Casimir inequalities for the spin-(½, 1, 2, ½) Heisenberg ladder with columnar dimerization

Each cell n ∈ ℤ has spins aₙ, bₙ, cₙ and dₙ of lengths ½, 1, 2 and ½ (ħ = 1), and

H = Σₙ [2 (aₙ·cₙ + bₙ·dₙ) + cₙ·aₙ₊₁ + dₙ·bₙ₊₁ + 4 (aₙ·bₙ + cₙ·dₙ)].

Bound the ground-state energy per cell, e, in exact rationals by adding angular momenta.

Bounds and percentage ranges are rounded outwards (lower ends down, upper ends up), but a fraction's decimal after ≈ is rounded to the nearest. The gap and percentages come from the printed bounds.

Averaged over n, let x = ⟨aₙ·cₙ⟩, y = ⟨bₙ·dₙ⟩, z = ⟨cₙ·aₙ₊₁⟩, u = ⟨dₙ·bₙ₊₁⟩, v = ⟨aₙ·bₙ⟩ and w = ⟨cₙ·dₙ⟩, so that e = 2x + 2y + z + u + 4v + 4w. A block here is two groups of spins, with one coupling inside each and one between them. The pairs in a group of total length A add up to [A(A + 1) − Σs(s + 1)]/2, and groups of lengths A ≥ B have a scalar product in [−B(A + 1), AB]. A block's lowest level is a linear inequality on the means, and a linear program combines these.

Single bonds give x ≥ −3/2, y ≥ −1, z ≥ −3/2, u ≥ −1, v ≥ −1 and w ≥ −3/2, so e ≥ −3 − 2 − 3/2 − 1 − 4 − 6 = −35/2 = −17.5.

Blocks of three spins:
- a₁·(b₁ + c₁) ≥ −½×(3 + 1), so x + v ≥ −2 (the last optimum had −5/2).
- d₁·(b₁ + c₁) ≥ −½×(3 + 1), so y + w ≥ −2 (was −5/2).
- a₂·(c₁ + b₂) ≥ −½×(3 + 1), so z + v ≥ −2 (was −5/2).
- d₁·(c₁ + b₂) ≥ −½×(3 + 1), so u + w ≥ −2 (was −5/2).
Then e = 2(x + v) + 2(y + w) + (z + v) + (u + w) + v + w ≥ −4 − 4 − 2 − 2 − 1 − 3/2 = −29/2 = −14.5. An optimal point is x = −1, y = −1/2, z = −1, u = −1/2, v = −1, w = −3/2. Such blocks of four, five or six gain nothing in x, y, z, u, v and w alone.

All two-group blocks of up to six among seven consecutive spins (ordered a₁, b₁, c₁, d₁, a₂, …), with 24 unknowns, stay at −29/2.

From above, take products of blocks in which two groups at full length are coupled to their least total spin. The projection theorem gives the moments, and a bond between blocks has their product. Periods of 1 and 2 cells were searched.
- Single spins, repeated every cell: point a₁, d₁ up and b₁, c₁ down. Then x = −1, y = −1/2, z = −1, u = −1/2, v = −1/2 and w = −1, so e ≤ −21/2 = −10.5.
- Pairs, repeated every cell: couple c₁ with d₁ to total spin 3/2, pointing down, so that ⟨c₁·d₁⟩ = −3/2, ⟨cᶻ₁⟩ = −9/5 and ⟨dᶻ₁⟩ = 3/10; point a₁ up and b₁ down. Then x = −9/10, y = −3/10, z = −9/10, u = −3/10, v = −1/2 and w = −3/2, so e ≤ −58/5 = −11.6.
- Up to five spins, repeated every cell: couple b₁ + c₁ (spin 3) with a₁ + d₁ (spin 1) to total spin 2, pointing up, so that, for example, ⟨a₁·b₁⟩ = −2/3, ⟨a₁·c₁⟩ = −4/3, ⟨bᶻ₁⟩ = 8/9, ⟨cᶻ₁⟩ = 16/9 and ⟨aᶻ₁⟩ = −1/3. Then x = −4/3, y = −2/3, z = −16/27, u = −8/27, v = −2/3 and w = −4/3, so e ≤ −116/9 ≈ −12.8889.

Numerically, locally translation-invariant density matrices on 8 spins certify e ≥ −13.439 (1 s for the best cluster tried), and a matrix-product state of bond dimension 32 certifies e ≤ −13.405 (0.7 s). The gap between the rational bounds −29/2 and −116/9 is 1.611, about 12% of |e| ≈ 13.405. By the numerical bounds, the rational lower bound's own error is 65 to 68% of that gap.

The matrix-product state has x = −1.1137, y = −0.5181, z = −0.8813, u = −0.4136, v = −0.7859 and w = −1.4259 (uncertified). Its excess over −29/2 is the sum of each inequality's slack times its multiplier:

inequality | slack | multiplier | product
x + v ≥ −2 | 0.1004 | 2 | 0.2008
y + w ≥ −2 | 0.0560 | 2 | 0.1120
z + v ≥ −2 | 0.3328 | 1 | 0.3328
u + w ≥ −2 | 0.1605 | 1 | 0.1605
v ≥ −1 | 0.2141 | 1 | 0.2141
w ≥ −3/2 | 0.0741 | 1 | 0.0741

These products, from the rounded means, add up to 1.0943.

With coupling J on the v and w bonds, e = 2x + 2y + z + u + Jv + Jw. Other blocks then matter too:
- a₂·(c₁ + c₂) ≥ −½×(4 + 1), so x + z ≥ −5/2.
- d₁·(b₁ + b₂) ≥ −½×(2 + 1), so y + u ≥ −3/2.
- d₁·(b₁ + c₁ + b₂) ≥ −½×(4 + 1), so y + u + w ≥ −5/2.
- a₂·(c₁ + b₂ + c₂) ≥ −½×(5 + 1), so x + z + v ≥ −3.

J | optimal x, y, z, u, v, w | e ≥
0 to 2 | −3/2, −1, −1, −1/2, −1/2, −1 | −13/2 − (3/2)J
2 to 8 | −1, −1/2, −1, −1/2, −1, −3/2 | −9/2 − (5/2)J